Free energy of the hard-core lattice gas on the kagome lattice

The infinite kagome lattice has sites A, B and C in each cell (x,y). The bonds are A–B, A–B(−1,0), A–C, A–C(0,−1), B–C, B–C(1,−1) and their translates, where a bare letter means cell 0. Each site holds n = 0 or 1 particles. The Boltzmann weight has a factor (1 − nᵢnⱼ) for each bond and 6^nᵢ for each site. Z sums these weights on a box of N sites with free boundaries. Bound p = lim (ln Z)/N, which is −βf per site.

Bounds are rounded outwards (lower ones down, upper ones up). Gaps and percentages come from the printed numbers.

Give the states 0, 1 independent probabilities (1, 0) on A and B; (1/7, 6/7) on C, which breaks no exclusion. By Gibbs–Bogoliubov, p is at least any state's entropy plus its mean log weight, here 0.1367 + (2/7) ln 6, so p ≥ 0.6486.

Order the sites by y, then x, then letter, and write the weight as a product of one factor W per site, which depends on that site and on a few earlier ones, its shield. Summing over the last site turns its W into a number R(shield), and so on backwards, so each site multiplies Z by between min R and max R. Moving a positive factor from some sites in one W to their translates in another leaves p unchanged, and can make R more even. Each site is numbered 0, and its shield 1, 2, … is the first k of its list.
A: B(−1,0), C(0,−1), C(1,−1), C(−1,0), C(2,−1), C(−2,0), C(3,−1), C(−3,0), C(4,−1), C(−4,0)
B: A, C(1,−1), C(2,−1), C(−1,0), C(3,−1), C(−2,0), C(4,−1), C(−3,0), C(5,−1), C(−4,0)
C: B, A, C(−1,0), C(2,−1), C(−2,0), C(1,−1), C(3,−1), C(−3,0), C(4,−1), C(−4,0)
States that break an exclusion within the shield cannot occur, and are left out.

With nothing moved, only the sites that interact with site 0 matter.
A: With the exclusion already obeyed on 1–2, W = (1 − n₀n₁)(1 − n₀n₂) · 6^n₀, so R(00) = 1 + 6 = 7, R(01) = R(10) = 1.
B: W = (1 − n₀n₁)(1 − n₀n₂) · 6^n₀, so R(00) = 1 + 6 = 7, R(01) = R(10) = R(11) = 1.
C: With the exclusion already obeyed on 1–2, W = (1 − n₀n₁)(1 − n₀n₂) · 6^n₀, so R(00) = 1 + 6 = 7, R(01) = R(10) = 1.
Hence 1 × 1 × 1 ≤ e^(3p) ≤ 7 × 7 × 7, and 0.000 ≤ p ≤ 1.946.

At k = 2, move factors from 1 of A to 0 of B; 2 of A to 0 of C; 1 of B to 0 of A; 2 of B to 0 of C; 2 of C to 0 of A and 1 of C to 0 of B.
A: With the exclusion already obeyed on 1–2, W = (1 − n₀n₁)(1 − n₀n₂) · 6^n₀ · (8/3)^(−n₀ + n₁ + n₂) · (11/15)^n₀, so R(00) = 1 + 33/20 = 53/20, R(01) = R(10) = 8/3.
B: W = (1 − n₀n₁)(1 − n₀n₂) · 6^n₀ · (3/8)^(2n₀) · (15/11)^(n₁ + n₂), so R(00) = 1 + 27/32 = 59/32, R(01) = R(10) = 15/11, R(11) = 225/121.
C: With the exclusion already obeyed on 1–2, W = (1 − n₀n₁)(1 − n₀n₂) · 6^n₀ · (3/8)^(n₀ − n₁ − n₂) · (11/15)^n₀, so R(00) = 1 + 33/20 = 53/20, R(01) = R(10) = 8/3.
Hence 53/20 × 15/11 × 53/20 ≤ e^(3p) ≤ 8/3 × 225/121 × 8/3, and 0.753 ≤ p ≤ 0.861.

Next, arbitrary moved factors are optimized for each side separately, the lower one by a local search. The upper bound is then the Markov entropy decomposition, which replaces the entropy per site by that of a site given its shield. Gaps are relative to Δ ≈ 0.819, the midpoint of the best bounds.
k | shield states | p ≥ | p ≤ | gap/Δ | time
2 | 10 | 0.796 | 0.857 | 7.4% | 0.1 s
3 | 20 | 0.807 | 0.830 | 2.8% | 0.1 s
4 | 38 | 0.810 | 0.828 | 2.2% | 0.2 s
5 | 76 | 0.812 | 0.824 | 1.5% | 0.2 s
6 | 144 | 0.8177 | 0.8208 | 0.38% | 0.2 s
7 | 288 | 0.8181 | 0.8198 | 0.21% | 0.4 s
8 | 576 | 0.81876 | 0.81957 | 0.099% | 1 s
9 | 1,152 | 0.81889 | 0.81930 | 0.050% | 4 s
10 | 2,304 | 0.81903 | 0.81924 | 0.026% | 20 s

Adding C(−2,0) for A, C(−2,0) for B and C(1,−1) for C at k = 6 divides the gap by 3.9, while adding C(−1,0) for A, C(−1,0) for B and C(2,−1) for C at k = 4 removes 22% of it. The Bethe approximation, 0.8868, lies 8.2% of Δ above the best upper bound. At k = 8, the upper bound is 1.946 with nothing moved, 0.8569 with one-site factors, 0.82305 with pairs, 0.81980 with triples and 0.81957 with four-site factors, as with all factors.

The local distribution that attains the k = 10 upper bound has, uncertified, ⟨nᵢ⟩ = 0.274, against 0.286 in the product state. With the weight 6^(nᵢ) changed to w^(nᵢ), the bounds on p are these.
w | product state ≥ | k = 8 ≥ | k = 8 ≤
5/2 | 0.417 | 0.59188 | 0.59207
4 | 0.536 | 0.71045 | 0.71088
5 | 0.597 | 0.76943 | 0.77005
6 | 0.648 | 0.81876 | 0.81957
8 | 0.732 | 0.8984 | 0.8997
10 | 0.799 | 0.9617 | 0.9634
20 | 1.014 | 1.1649 | 1.1681